Pairing of 12 active protons in orbits of a spherical Nilsson potential: quasi-spin bounds

Above a frozen core, the model keeps five levels (0d3/2, 1s1/2, 0f7/2, 0f5/2, 1p3/2) at ε = 0, 0.2, 4.5, 7.9, 8.3 MeV, with room for Ω = 2, 1, 4, 3, 2 time-reversed pairs. All 12 protons are paired (seniority 0). With p_j pairs in level j, and S₊ = Σ S_j₊ creating a pair in any state,
H = 0.4 p₂ + 9 p₃ + 15.8 p₄ + 16.6 p₅ − G S₊S₋, G = 0.3 MeV.
Bound the lowest energy E in this sector.

Bounds are rounded outwards (lower ones down, upper ones up), and the terms that go into them to the safe side. Gaps come from the printed numbers, unless stated otherwise.

The levels are quasi-spins 1, 1/2, 2, 3/2, 1, with S_j₊S_j₋ = p_j(Ω_j − p_j + 1). The Fermi sea p = (2, 1, 3, 0, 0) gives E ≤ 27.4 − 0.3·(2·1 + 1·1 + 3·2) = 24.7. The total quasi-spin is ≤ 6, so its Casimir gives S₊S₋ ≤ 6·7 = 42 and E ≥ 27.4 − 0.3·42 = 14.8. The state φ that attains 42 fills each level to 1/2, and has energy (1/2)·117 − 12.6 ≤ 45.900.

Cauchy–Schwarz. Here the hole ordering S₊S₋ = S₋S₊ does better. With weights w = 0.05, 0.03, 0.34, 0.32, 0.26 of sum 1, S₋S₊ ≤ Σ S_j₋S_j₊/w_j, so H ≥ Σ f_j(p_j) with convex f_j:
f₁ = −(0.3/0.05)(p + 1)(2 − p), increments 0, 12.000
f₂ = 0.4 p − (0.3/0.03)(p + 1)(1 − p), increments 10.400
f₃ = 9 p − (0.3/0.34)(p + 1)(4 − p), increments 7.235, 9.000, 10.765, 12.529
f₄ = 15.8 p − (0.3/0.32)(p + 1)(3 − p), increments 14.863, 16.738, 18.613
f₅ = 16.6 p − (0.3/0.26)(p + 1)(2 − p), increments 16.600, 18.908
The 6 smallest increments end at 12.000 (next: 12.529) and give p = (2, 1, 3, 0, 0), so E ≥ 0 + 0.4 + 23.4705 − 2.8125 − 2.3077 ≥ 18.750.

Two-level pieces. Write H as a sum of four pieces, each with one step of the spectrum and a share of G, so that E is at least the sum of their minima. With q pairs above level k, a piece is tridiagonal in q, for two quasi-spins that Perron–Frobenius makes maximal.
k | piece | quasi-spins | q | lowest ≥
1 | 0.4 q − 0.003 S₊S₋ | 1, 5 | 4 to 6 | 1.5086
2 | 8.6 q − 0.003 S₊S₋ | 3/2, 9/2 | 3 to 6 | 25.7279
3 | 6.8 q − 0.291 S₊S₋ | 7/2, 5/2 | 0 to 5 | −4.5946
4 | 0.8 q − 0.003 S₊S₋ | 5, 1 | 0 to 2 | −0.0907
Piece 1 has diagonal (1.51, 1.904, 2.31) and off-diagonal −0.003·(√60, √60). Shifted by −1.5086, its pivots are 0.00140, 0.00969, 0.75 > 0.
Piece 2 has diagonal (25.728, 34.316, 42.916, 51.528) and off-diagonal −0.003·(√72, 10, √72). Shifted by −25.7279, its pivots are 0.000100, 2.11, 17.2, 26 > 0.
Piece 4 has diagonal (−0.09, 0.704, 1.51) and off-diagonal −0.003·(√60, √60). Shifted by 0.0907, its pivots are 0.000700, 0.0233, 1.6 > 0.
Summing all four, E ≥ 22.551.

Pair vibrations (RPA). Close the lowest three levels, with seven pairs and energy 36.4. Let b = S_j₋/√Ω_j above and S_j₊/√Ω_j below. Then b†b is at most the number of excitations and [b, b†] ≤ 1, so Bogoliubov's sum of squares for true bosons, if stable, still bounds H from below. The modes solve
2/z + 1/(z − 0.4) + 4/(z − 9) + 3/(15.8 − z) + 2/(16.6 − z) = 1/0.3.
At z = 10.9147 the left side is at most 0.183240 + 0.095105 + 2.089101 + 0.614088 + 0.351785 < 1/0.3, so this chemical potential is stable, and the roots below that are ≤ 0.2209, 1.0358 and 10.9147. Their shifts from the closed levels give the zero-point energy, and the missing pair counts at the chemical potential, so E ≥ 36.4 − 10.9147 − (0.2209 − 0) − (1.0358 − 0.4) − (10.9147 − 9) ≥ 22.713.

Barta. No off-diagonal element of H is positive, so E is at least the least local energy Hψ/ψ of any ψ > 0. With the amplitude Π x_j^p_j on each placement of the 6 pairs, Hψ/ψ = Σ 2ε_j p_j − G[6 + (Σ p_j/x_j)(Σ (Ω_j − p_j) x_j)]. For x = 1, 0.97, 0.48, 0.11, 0.11, the five lowest of the 62 fillings p and the highest are
(2, 1, 3, 0, 0): 27.4 − 0.3·(6 + 9.281·1.03) ≥ 22.732
(0, 1, 0, 3, 2): 81 − 0.3·(6 + 46.4855·3.92) ≥ 24.533
(1, 0, 0, 3, 2): 80.6 − 0.3·(6 + 46.4546·3.89) ≥ 24.587
(0, 0, 1, 3, 2): 89.6 − 0.3·(6 + 47.5379·4.41) ≥ 24.907
(2, 1, 2, 1, 0): 34.2 − 0.3·(6 + 16.2886·1.4) ≥ 25.558
(0, 0, 4, 0, 2): 69.2 − 0.3·(6 + (875/33)·3.3) ≥ 41.150
So E ≥ 22.732.

The projected BCS state (S₁₊ + 0.96 S₂₊ + 0.18 S₃₊ + 0.022 S₄₊ + 0.02 S₅₊)⁶|0⟩/6! has a squared norm of about 0.000143, the t⁶ coefficient of (1 + t)² (1 + 0.9216 t) (1 + 0.0324 t)⁴ (1 + 0.000484 t)³ (1 + 0.0004 t)². It has ⟨p⟩ ≈ 1.98, 0.990, 2.93, 0.0655, 0.0362 and, from unrounded values, Σ 2ε_j⟨p_j⟩ ≤ 28.37203 and ⟨S₊S₋⟩ ≥ 14.68106, so E ≤ 28.37203 − 0.3·14.68106 ≤ 23.9678. Barta's least and greatest local energies Hψ/ψ for a converged ψ > 0 (62 components, 20 ms) give 23.9230 ≤ E ≤ 23.9231, with ⟨p⟩ ≈ 1.98, 0.990, 2.92, 0.0687, 0.0373. That upper bound is a gain of 0.7769 MeV on the sea, of which this projected state misses 5.8%.

The column G = 0.3 gives the gap from each lower bound above to 23.9231, as a share of that gain. The other two use their own gains, and retuned, unrounded bounds.
method | G = 0.075 | G = 0.3 | G = 1.2 | time
Casimir | 6216% | 1174% | 130% | <1 ms
Cauchy–Schwarz | 2958% | 666% | 105% | 70 ms
two-level pieces | 614% | 177% | 17% | 0.1 s
bosons | 410% | 156% | 82% | 70 ms
Barta | 367% | 153% | 16% | 70 ms